The 2sσ level of NH⁷⁺ at R = 3 bohr

An electron in ℝ³ has H = −½Δ − 7/r_A − 1/r_B in atomic units, with A and B fixed 3 apart. In ξ = (r_A+r_B)/3 and η = (r_B−r_A)/3, 2sσ has axial angular momentum m = 0, one node in ξ and no node in η. We enclose the 2sσ eigenvalue E.

Bounds are rounded outwards (lower ones down, upper ones up). Gaps and percentages come from the printed numbers, unless stated otherwise.

At R = 0 the level is the 2s state of charge 8, at −8. At large R, 2sσ becomes A's n = 2 parabolic state with n₁ = 1, n₂ = 0, at −49/8. The multipole series −49/8 − 1/R + 3/(7R²) − 6/(49R³) estimates −6.415249, without proof.

With E = −(2/9)p², 2r_Ar_B(H−E) splits into
X = −∂(ξ²−1)∂ + p²(ξ²−1) − 24ξ on ξ > 1 and Y = −∂(1−η²)∂ + p²(1−η²) − 18η on |η| < 1.
Let α be X's second eigenvalue, and β Y's lowest. Both grow with p, and they cancel at the p of 2sσ. So any p and λ with α ≥ λ ≥ −β prove E ≥ −(2/9)p², and the reverse inequalities prove the reverse.

For a lower bound take p = 5.4 and λ = 6.7, and put ν = 24/2p = 20/9 and x = 10.8(ξ−1). Expand in Laguerre functions, f = e^(−x/2) Σ cₖLₖ(x). X is the diagonal 21.6(k+1/2) − ν(ν−1) − 24, plus D†D with D = x d/dx + x/2 − 11/9. D†D is a sum of squares that link neighbouring k. Dropping the squares that reach k ≥ 3 can only lower X − 6.7. It leaves a diagonal tail ≥ 42.1 and this form, exact in the proof and rounded here:
−22.62c₀² − 1.016c₁² + 20.58c₂² + (1.222c₀ + c₁)² + (0.2222c₁ + 2c₂)².
Gaussian elimination, here and below on the exact form, gives the pivots −21.1 (c₀), 0.104 (c₁), 22.7 (c₂). Each negative one counts an eigenvalue under λ, and with one negative pivot, α ≥ 6.7.

On series Σ (2l+1)uₗPₗ(η) of Legendre polynomials, Y + 6.7 has the form Σ [(2l+1)(l²+l−11.3)uₗ² + 18(l+1)(uₗ−uₗ₊₁)² + 29.16(l+1)(l+2)(uₗ−uₗ₊₂)²/(2l+3)]. Dropping the squares that reach l ≥ 8 leaves a tail ≥ 60.7 and this symmetric 8×8 band matrix:
l | diagonal | to l+1 | to l+2 | pivot
0 | 26.14 | −18 | −19.44 | 26.1
1 | 61.09 | −36 | −34.99 | 48.7
2 | 132.9 | −54 | −49.99 | 68.4
3 | 230.7 | −72 | −64.8 | 88.4
4 | 369.8 | −90 | −79.53 | 120
5 | 562.7 | −108 | −94.21 | 212
6 | 712.6 | −126 | – | 400
7 | 890.7 | – | – | 716
With no negative pivot, β ≥ −6.7 and E ≥ −(2/9)(5.4)² ≥ −6.48.

For an upper bound keep every square, but set the coefficients with k ≥ 3 or l ≥ 8 to zero, which can only raise α and β. At p = 5.35, λ = 6.5 and ν = 240/107, X − 6.5 gives
−22.59c₀² − 1.188c₁² + 20.21c₂² + (1.243c₀ + c₁)² + (0.2430c₁ + 2c₂)² + (−0.7570c₂)²,
with pivots −21.0 (c₀), −0.0555 (c₁), 29.0 (c₂), so α < 6.5. Y + 6.5 gives Σ [(2l+1)(l²+l−11.5)uₗ² + 18(l+1)(uₗ−uₗ₊₁)² + 28.6225(l+1)(l+2)(uₗ−uₗ₊₂)²/(2l+3)], which is about −2.6 at (u₀, u₁, u₂, u₃, u₄, u₅, u₆, u₇) = (12, 10, 7, 4, 2, 1, 0, 0). So β < −6.5 and E < −6.36.

Keeping N Laguerre and L Legendre terms, and tuning p, gives these bounds on E. The spreads are the distances between the two bounds on α, and on β, at the true p.
N | L | α spread | β spread | lower | upper | gap/(−E) | time
0 | 0 | – | – | −11.5 | none | – | 6 ms
3 | 2 | 0.0002 | 22 | −10.3 | −4.2 | 95% | 10 ms
3 | 4 | 0.0002 | 6 | −8.08 | −6.02 | 32% | 10 ms
3 | 6 | 0.0002 | 0.7 | −6.60 | −6.38 | 3.4% | 8 ms
3 | 8 | 0.0002 | 0.02 | −6.4203 | −6.4146 | 0.089% | 7 ms
3 | 10 | 0.0002 | 0.0002 | −6.41537 | −6.41524 | 0.0020% | 8 ms
4 | 12 | 2×10⁻⁶ | 1×10⁻⁶ | −6.41525722 | −6.41525631 | 1.4×10⁻⁵% | 9 ms
5 | 14 | 4×10⁻⁸ | 3×10⁻⁹ | −6.415256443 | −6.415256431 | 1.9×10⁻⁷% | 8 ms
The first row, with no squares, solves 6p + 12/p − 144/p² = 42. With long cuts but one whole group of squares omitted, the bound is −8.58 without p²(1−η²) (34% too low), −6.87 without 18(1−η) (7.1% too low) and −6.72 without D†D (4.8% too low).

Uncertified, the eigenfunctions of X and Y for 2sσ have ⟨ξ⟩ = 1.275, ⟨ξ²⟩ = 1.671, ⟨η⟩ = 0.913 and ⟨η²⟩ = 0.841. So ⟨1/r_A⟩ = (2/3)(1.275 + 0.913)/(1.671 − 0.841) = 1.76, ⟨1/r_B⟩ = (2/3)(1.275 − 0.913)/(1.671 − 0.841) = 0.291. Their unrounded values give ⟨−½Δ⟩ = 6.16 and, by the virial theorem, dE/dR = 0.084.

Changing the number of ξ nodes from 1, cuts that reach a gap of 0.01% before rounding give:
level | ξ, η nodes | p | N | L | E
1sσ | 0, 0 | 11 | 2 | 13 | [−24.834, −24.833]
2sσ | 1, 0 | 5.4 | 3 | 10 | [−6.4154, −6.4152]
3sσ | 2, 0 | 3.6 | 4 | 8 | [−2.9545, −2.9541]
4sσ | 3, 0 | 2.8 | 5 | 8 | [−1.7119, −1.7117]
5sσ | 4, 0 | 2.2 | 7 | 7 | [−1.1212, −1.1211]
Written as −64/(2(n−δ)²), their midpoints have the quantum defects δ ≈ −0.135, −0.233, −0.291, −0.324 and −0.342.